Exact dimer ground states of the spin-(1, 1, 2) bond-alternating diamond chain

Each cell n ∈ ℤ has spins aₙ, bₙ and cₙ of lengths 1, 1 and 2 (ħ = 1), in that order. With Tₙ = aₙ + bₙ,

H = D + λV, D = Σₙ 0.5 Tₙ², V = Σₙ [cₙ·Tₙ₊₁ + 2 cₙ·Tₙ].

Singlets on these dimers have energy 0. Bracket the range −λ₋ ≤ λ ≤ λ₊ in which no state is lower.

Bounds are rounded outwards (lower ones down, upper ones up). Percentages come from the printed bounds.

If C is a spin, or a sum of spins, outside a dimer of total spin T, and has length at most ℓ, then −r T²/2 ≤ C·T ≤ ℓ T²/2, with r = 1 for ℓ = ½ and ℓ + 1 otherwise, the triplet being the worst case. H ≥ 0 as long as each dimer's term in D pays for its terms in λV.

For λ > 0, the terms of V, grouped by dimer, obey (cₙ₋₁ + cₙ)·Tₙ + cₙ·Tₙ ≥ −(5 + 3) Tₙ²/2, so λ₊ ≥ 1/8. H is also the sum of the translates of

0.5 T₂² + λ[c₁·T₂ + 2 c₂·T₂],

which on c₁…c₂ first turns negative at |λ| = 0.3333 for total spin 0, 0.1954 for 1, 0.1573 for 2 and 0.1305 for 3 (and no sooner for any other), so λ₊ ≥ 0.13.

Any state with ⟨λV⟩ < 0 wins once |λ| > ⟨D⟩/|⟨V⟩|. Trial states that gained little or nothing are left out. As a product state that repeats every two cells, couple a₁ with b₁ to a singlet, so that ⟨a₁·b₁⟩ = −2; couple c₁ with a₂ to total spin 1, pointing up, so that ⟨c₁·a₂⟩ = −3, ⟨cᶻ₁⟩ = 3/2 and ⟨aᶻ₂⟩ = −1/2; likewise c₂ with b₂, pointing up. Per cell this has ⟨D⟩ = 9/8 and ⟨V⟩ = −45/8, so λ₊ ≤ 1/5. The best state of a finite run, with singlets and unpolarized lone spins elsewhere, gives λ₊ ≤ 1/6 on a₁b₁c₁ (total spin 1) and 0.1306 on c₁…c₂ (3). Sharing each term among its copies in a cluster, equally or optimally, gives these lower bounds on λ₊:

best cluster tried of each length | equal shares | optimized | short of 0.1306 by | time
c₁…c₂ | 0.1305 | 0.1305 | 0.077% | 0.03 s

So 0.1305 ≤ λ₊ ≤ 0.1306. The lower bound comes from the row c₁…c₂, and the upper from the finite run c₁…c₂, by separate certificates that are not printed.

For λ < 0, the terms of −V, grouped by dimer, obey −(cₙ₋₁ + cₙ)·Tₙ − cₙ·Tₙ ≥ −(4 + 2) Tₙ²/2, so λ₋ ≥ 1/6.

As a product state that repeats every cell, point a₁, b₁, c₁ up. Per cell this has ⟨D⟩ = 3 and ⟨V⟩ = 12, so λ₋ ≤ 1/4. Finite runs give λ₋ ≤ 1/6 on c₁…c₂ (total spin 5). So λ₋ = 1/6 exactly. The upper bound comes from the finite run c₁…c₂, by a separate certificate that is not printed.